Closed-form bounds for an acyclic C₁₃H₁₅ non-Kekulé triradical in the Hubbard model

The molecule is C₁₃H₁₅, with the SMILES [CH2]C=C(C=CC([CH2])=CC=C)C([CH2])=C. Its 13 carbons, numbered in that order, have one π orbital each, and the 12 bonds are 1–2–…–7, 8–9–10, 11–12, 3–11, 6–8 and 11–13. The Hamiltonian is H = −t Σ hᵢⱼ + U Σ nᵢ↑nᵢ↓, where hᵢⱼ = Σσ (c†ᵢσ cⱼσ + h.c.) hops along a bond. Here t = 1 and U = 6, so energies are in units of t.

We bracket E₀, the lowest energy of this finite lattice model with 13 π electrons, from the bond graph and its spectrum. Working figures are rounded, while bounds come from interval arithmetic.

Bounds are rounded outwards (lower ones down, upper ones up), and working figures to the nearest. Gaps and percentages come from the printed bounds.

The graph is bipartite, with the eight atoms 1, 3, 5, 7, 8, 10, 12 and 13 on one sublattice and five on the other, so by Lieb's theorem the ground state has spin 3/2. Its adjacency matrix A has three zero eigenvalues, and the others are ±x, where y = x² solves y⁵ − 12y⁴ + 52y³ − 100y² + 85y − 25 = 0. So x = 2.1566, 1.9021, 1.3138, 1.1756 and 0.7892. Dropping the repulsion gives E₀ ≥ −2Σx ≥ −14.675.

Langer and Mattis's bound splits H − 19.5 by spin, into two copies of Tσ + 1.5Σsᵢ(nᵢσ − ½), where Tσ is one spin's hopping and sᵢ = 2nᵢ,−σ − 1 = ±1 is conserved. With s the diagonal matrix of those signs, each is at least −½tr√(A² + 2.25 − 1.5(As + sA)). Changing sign on one sublattice reverses only the last term, so by concavity it can be dropped:
E₀ ≥ 19.5 − tr√(A² + 2.25) ≈ 19.5 − 2(2.6270 + 2.4224 + 1.9940 + 1.9058 + 1.6949) − 3×1.5 = −6.2882, and the certified bound is E₀ ≥ −6.289.

Counting closed walks avoids the eigenvalues. From tr A² = 24, Jensen's inequality gives E₀ ≥ 19.5 − 13√(24/13 + 2.25) ≥ −6.811. The graph has 12 bonds, 14 two-bond paths, 14 three-bond paths and three three-armed stars, so tr A⁴ = 2×12 + 4×14 = 80 and tr A⁶ = 2×12 + 12×14 + 6×14 + 12×3 = 312. The Gauss rule with these moments of y = x² has nodes at the roots of 58y² − 267y + 136, 0.583 and 4.020, with weights 8.223 and 4.777. It can only overestimate √(y + 2.25), whose fourth derivative is negative, so E₀ ≥ −6.303, which recovers 97% of the 0.522 that Jensen lost.

For upper bounds, let the two spins fill the negative levels of −A with opposite staggered potentials ±Δ. At Δ = 2.7, with ω = √(x² + Δ²), each eigenvalue ±x contributes −x²/ω to the hopping energy and Δ/ω to the total staggered moment.

x | eigenvalues | ω | x²/ω | Δ/ω
2.1566 | 2 | 3.4556 | 1.3459 | 0.7813
1.9021 | 2 | 3.3027 | 1.0955 | 0.8175
1.3138 | 2 | 3.0027 | 0.5748 | 0.8992
1.1756 | 2 | 2.9448 | 0.4693 | 0.9169
0.7892 | 2 | 2.8130 | 0.2214 | 0.9598
0.0000 | 3 | 2.7000 | 0.0000 | 1.0000

The hopping energy is −7.4138, and the moment per atom is m = 0.90380. Each atom's double occupancy is (1 − mᵢ²)/4, and uneven moments only lower the total, so this spin-density wave's repulsion is at most 19.5(1 − m²) ≈ 3.5713, and E₀ ≤ −3.842. A self-consistent unrestricted determinant reaches −3.870, with |n↑ − n↓| = 0.95 (7, 12, 13), 0.94 (1, 10), 0.89 (2, 4, 5, 8, 9), 0.85 (3) and 0.84 (6, 11) on the atoms in brackets.

A product of singlets puts the two-electron ground state on 2–3, 4–5, 6–8, 9–10 and 11–13 (3 − √13 = −0.6056 each), and leaves one electron on each of atoms 1, 7 and 12. The other seven bonds average to zero, so E₀ ≤ −3.027.

With the unrestricted determinant, −6.289 ≤ E₀ ≤ −3.870, a gap of 63% of that state's binding energy from separate atoms. Redoing the closed-form constructions at other U gives:

U | E₀ ≥ | ≤ spin-density wave | ≤ product of singlets | gap to the best of these
0.5 | −13.485 | −13.150 | −8.827 | 2.5%
1 | −12.414 | −11.666 | −7.807 | 6.4%
2 | −10.597 | −8.971 | −6.180 | 18%
4 | −7.990 | −5.501 | −4.142 | 45%
8 | −5.129 | −2.932 | −2.360 | 75%
16 | −2.861 | −1.491 | −1.231 | 92%